Stretching zero-point energy of bromocyclopropane

Consider the 5 bonds to hydrogen of bromocyclopropane (SMILES BrC1CC1), leaving out all other motion: 1 is C–H (1.092 Å, a = 1.95 Å⁻¹); 2 and 3 are C–H (1.094 Å, a = 1.93 Å⁻¹); 4 and 5 are C–H (1.093 Å, a = 1.93 Å⁻¹). With Δrᵢ a bond's extension and aᵢ its Morse parameter, let xᵢ = aᵢΔrᵢ ∈ ℝ, pᵢ = −i∂/∂xᵢ and yᵢ = 1 − exp(−xᵢ). Wilson's kinetic matrix and B3LYP/def2-SVP force constants, rounded and without couplings under 0.4%, give symmetric matrices g and f. In cm⁻¹, H = p·gp + y·fy, with

p·gp = 68.9p₁² + 67.5(p₂² + p₃² + p₄² + p₅²) − 4.3(p₂p₄ + p₃p₅),
y·fy = 37000y₁² + 37300(y₂² + y₃²) + 37700(y₄² + y₅²).

Bound its lowest eigenvalue E. All claims are about this model, not about experiment.

Bounds, including any figure marked "at least", are rounded outwards (lower ones down, upper ones up); within lower bounds, ε and d·η/2 are rounded up, and the bonds' energies down, while the full N is shrunk slightly. The percentages below come from the printed numbers.

Uncoupled, each bond would be a Morse oscillator with energy √(gᵢᵢfᵢᵢ) − gᵢᵢ/4, in all 1579.4277 + 2·1569.8669 + 2·1578.3523 = 7875.8661. Since |2gᵢⱼpᵢpⱼ| ≤ ε(gᵢᵢpᵢ² + gⱼⱼpⱼ²) for ε = |gᵢⱼ|/√(gᵢᵢgⱼⱼ), and likewise for f, paying for the cross terms leaves the shares (1, 0.968, 0.968, 0.968, 0.968) of the gᵢᵢ and (1, 1, 1, 1, 1) of the fᵢᵢ. So E ≥ 1579.42 + 2·1544.81 + 2·1553.16 = 7775.36, and with one quantum in bond 2 the next level is at least 10766.97.

Completing a square with any vector field F(x) gives p·gp ≥ div F − F·g⁻¹F. Take F = N(y − η) for a matrix N with diagonal d, so that div F = Σdᵢ(1 − yᵢ), and put η = f⁻¹d/2. What remains is a quadratic form, and

E ≥ tr N − d·η/2 whenever f − Nᵀg⁻¹N ⪰ 0.

For N = diag(1596.6, 1561.2, 1561.2, 1569.6, 1569.6) that matrix has the pivots 2.44, 1150, 1150, 4.01, 4.01, and E ≥ 7858.2 − 82.58. The choice N = √(gf) makes the matrix vanish. Its trace is half the sum of the harmonic frequencies 3130.2, 3130.2, 3193.3, 3233.0, 3233.0, which before their rounding is at least 7959.7838. It has d = (1596.65, 1586.54, 1586.54, 1595.03, 1595.03) and η = (0.0216, 0.0213, 0.0213, 0.0212, 0.0212), whose unrounded values give d·η/2 ≤ 84.7079. A rounded version that passes the test exactly is N = [1596.65, 0, 0, 0, 0; 0, 1586.53, 0, −25.48, 0; 0, 0, 1586.53, 0, −25.48; 0, −25.21, 0, 1595.02, 0; 0, 0, −25.21, 0, 1595.02], which gives 7875.042.

From above, take the product of exp(−bᵢ(1 − mᵢ)xᵢ + bᵢyᵢ), with b = (23.17, 23.51, 23.51, 23.63, 23.63) and means ⟨y⟩ = m = (0.0216, 0.0213, 0.0213, 0.0212, 0.0212). Its energy is 3895.299 (kinetic) + 3895.571 (variances) + 84.996 (m·fm). Ritz's method multiplies it by polynomials in y. Each distance below is to the best opposite bound, 7875.081693 or 7875.081694, relative to the anharmonic correction 84.7079.

method | bound | distance | time
N diagonal | ≥ 7775.62 | 117% | 30 ms
N on bonds that meet (9 entries) | ≥ 7875.0759 | 0.0068% | 20 ms
N full (25 entries) | ≥ 7875.0759 | 0.0068% | 3 ms
degree 0 (1 function) | ≤ 7875.87 | 0.93% | 30 ms
degree 2 (21 functions) | ≤ 7875.093 | 0.013% | 30 ms
degree 4 (126 functions) | ≤ 7875.081704 | 1.3×10⁻⁵% | 40 ms
degree 6 (462 functions) | ≤ 7875.081694 | 1.2×10⁻⁶% | 40 ms

Temple's inequality, with the variance 0.0007131 at degree 6 and the next level's bound 10766.97, gives E ≥ 7875.081693. That beats the full N. So 7875.081693 ≤ E ≤ 7875.081694 for bromocyclopropane, and the uncoupled value is too high by at least 0.78.

Forcing some entries of N to zero, and maximizing its trace again, shows what the 5 kinds of pair with the largest |NᵢⱼNⱼᵢ| are worth; the loss is the fall in the lower bound. Couplings are relative to the geometric mean of the diagonal, and the correlation of the y's is the Ritz state's.

pairs | bonds | in g | in f | correlation | loss
(2,4) (3,5) | C–H, C–H | −0.032 | 0 | −0.016 | 99
(4,5) | C–H, C–H | 0 | 0 | 0.000 | <0.3
(2,3) | C–H, C–H | 0 | 0 | 0.000 | <0.3
(2,5) (3,4) | C–H, C–H | 0 | 0 | 0.000 | <0.3
(1,2) (1,3) | C–H, C–H | 0 | 0 | 0.000 | <0.3

For other masses, recalculate the full N, and the Ritz value at degree 6 with b and m adapted to the new g. A deuteron on bond 1 makes g₁₁ = 37.12 and 7458.3067 ≤ E ≤ 7458.3126. A deuteron on bond 2 makes g₂₂ = 36.37 and 7460.6209 ≤ E ≤ 7460.6277. A deuteron on bond 4 makes g₄₄ = 36.37 and 7458.3637 ≤ E ≤ 7458.3705. In this model deuterium therefore prefers bond 1 (C–H), by at least 0.051 cm⁻¹.

Gaps and ratios use the printed bounds unless stated. Intermediate decimals and uncertified values are each rounded from full precision. The final lower bound is from Temple's inequality. The rounded N that is printed proves less.